The vorticity at which a superconducting ring nucleates in a non-uniform field

The linearized Ginzburg–Landau operator H = (−i∇ − A)² − 6r² acts on the continuum ring 1/2 < r < 1, with ∂ψ/∂r = 0 at r = 1/2 and ∂ψ/∂r = 0 at r = 1. The field is B = −2 + 12r², in the hole too, so A_φ = −r + 3r³. Which angular factor e^(imφ) has the lowest level E, and what is E?

Bounds, including those on the potential, are rounded outwards (lower ones down, upper ones up). Gaps come from the printed numbers.

The enclosed flux is Φ = −r² + 3r⁴ quanta, and sector m has the potential (m − Φ)²/r² − 6r². Since −0.0625 ≤ Φ ≤ 2, any m < −1 or m > 2 has a higher potential everywhere than the nearer of those two, and can't be lowest. Put r = 1/2 + ½x and call the radial function f(x). For f > 0 obeying the boundary conditions, a sector's lowest level lies within the range of Hf/f (Barta). When its numerator and denominator are expanded in x^j(1 − x)^(n − j), with n the larger degree, Hf/f is a weighted mean of the ratios of their coefficients. Numerical solutions suggest separating the sectors at −2.777.

The potential alone exceeds 0 for m = −1.

m = 1: Hf = [−(256 + 512x + 256x²)f″ − (256 + 256x)f′ + (193 − 520x − 1036x² − 680x³ + 94x⁴ + 360x⁵ + 228x⁶ + 72x⁷ + 9x⁸)f]/(64 + 128x + 64x²), with f′(1) = 0 and f′(0) = 0.
  f = 55 + 40x² − 45x³ + 29x⁴ − 25x⁵ + 13x⁶ − 2x⁷, f′ = 80x − 135x² + 116x³ − 125x⁴ + 78x⁵ − 14x⁶,
  Hf/f = (−9865 − 20920x − 6508x² − 43077x³ + 62103x⁴ − 18829x⁵ − 40851x⁶ + 38252x⁷ + 713x⁸ − 6058x⁹ − 2686x¹⁰ + 475x¹¹ + 705x¹² + 255x¹³ − 27x¹⁴ − 18x¹⁵)/(3520 + 7040x + 6080x² + 2240x³ − 1344x⁴ − 768x⁵ − 512x⁶ − 64x⁷ + 576x⁸ − 128x⁹).
The ratios are −9865/3520 ≈ −2.803, −168895/59840 ≈ −2.822, −1335213/474240 ≈ −2.815, −6519976/2323520 ≈ −2.806, −22043050/7867136 ≈ −2.802, −54605581/19488768 ≈ −2.802, −102199801/36469568 ≈ −2.802, −146932663/52465088 ≈ −2.801, −163492824/58465792 ≈ −2.796, −140791960/50438656 ≈ −2.791, −93081712/33392448 ≈ −2.788, −46391536/16652288 ≈ −2.786, −16864000/6052928 ≈ −2.786, −4219008/1513792 ≈ −2.787, −649472/232960 ≈ −2.788, −46336/16640 ≈ −2.785, all below −2.777.

m = 0: Hf = [−(256 + 256x)f″ − 256f′ − (95 + 297x + 291x² + 5x³ − 195x⁴ − 165x⁵ − 63x⁶ − 9x⁷)f]/(64 + 64x).
  f = 126 + 20x² − 22x³ + 3x⁴ − 2x⁵ + 4x⁶, f′ = 40x − 66x² + 12x³ − 10x⁴ + 24x⁵,
  Hf/f = (−22210 − 24110x + 2906x² − 6528x³ + 7079x⁴ − 10473x⁵ + 11289x⁶ − 477x⁷ − 2939x⁸ − 1121x⁹ + 441x¹⁰ + 561x¹¹ + 234x¹² + 36x¹³)/(8064 + 8064x + 1280x² − 128x³ − 1216x⁴ + 64x⁵ + 128x⁶ + 256x⁷).
The ratios are −22210/8064 ≈ −2.7542, −312840/112896 ≈ −2.7710, −2018794/727040 ≈ −2.7767, −7917882/2852480 ≈ −2.7758, −21082721/7607744 ≈ −2.7712, −40279752/14564608 ≈ −2.7656, −56849511/20588416 ≈ −2.7612, −60038370/21754240 ≈ −2.7598, −47445140/17178752 ≈ −2.7619, −27695512/10012544 ≈ −2.7661, −11599840/4187264 ≈ −2.7703, −3300288/1190400 ≈ −2.7724, −571776/206400 ≈ −2.7702, −45312/16512 ≈ −2.7442, all above −2.777.

m = 2: Hf = [−(256 + 512x + 256x²)f″ − (256 + 256x)f′ + (993 − 648x − 1484x² − 1064x³ − 2x⁴ + 360x⁵ + 228x⁶ + 72x⁷ + 9x⁸)f]/(64 + 128x + 64x²).
  f = 3 + 3x² − 2x³, f′ = 6x − 6x²,
  Hf/f = (1443 − 3480x + 3135x² − 2514x³ − 3162x⁴ + 856x⁵ + 2806x⁶ + 1300x⁷ − 9x⁸ − 240x⁹ − 117x¹⁰ − 18x¹¹)/(192 + 384x + 384x² + 256x³ − 64x⁴ − 128x⁵).
The ratios are 1443/192 ≈ 7.52, 12393/2496 ≈ 4.97, 47700/14784 ≈ 3.23, 107196/52672 ≈ 2.04, 148176/125248 ≈ 1.18, 107536/208192 ≈ 0.52, −14528/246080 ≈ −0.06, −118080/206144 ≈ −0.57, −117248/119552 ≈ −0.98, −52736/45568 ≈ −1.16, −9216/10240 ≈ −0.90, 0/1024 ≈ 0.00, all above −2.777.

So the ground state has m = 1. Polynomials fitted to flatten Hf/f about the numerical energies, checked exactly, for it and for m = 0, which lies about 0.0290 higher:
degree | E ≥ | E ≤ | m = 0 level ≥ | ≤ | E's gap/splitting | seconds
3 | −3.5 | −1.1 | −3.3 | −1.5 | 83 | 0.02
4 | −2.94 | −2.62 | −2.97 | −2.52 | 11 | 0.02
6 | −2.808 | −2.779 | −2.7658 | −2.7646 | 1.0 | 0.02
8 | −2.7951 | −2.7934 | −2.76538 | −2.76513 | 0.059 | 0.03
11 | −2.794244 | −2.794229 | −2.7652626 | −2.7652609 | 5.2e-4 | 0.04
15 | −2.794236688 | −2.794236666 | −2.7652617732 | −2.7652617719 | 7.6e-7 | 0.06

The candidate sectors' lowest levels are about 0.832 (m = −1), −2.765 (m = 0), −2.794 (m = 1) and 0.362 (m = 2). The commutator bound H ≥ B − 6r² would claim −0.5, which is false here: it omits a boundary term.

The lowest sector as B is scaled:
factor | m | lower | upper
0.3 | 0 | −3.6958 | −3.6957
0.55 | 0 | −3.4749 | −3.4748
0.85 | 0 | −3.0448 | −3.0447
1 | 1 | −2.7943 | −2.7942
1.1 | 1 | −2.7542 | −2.7541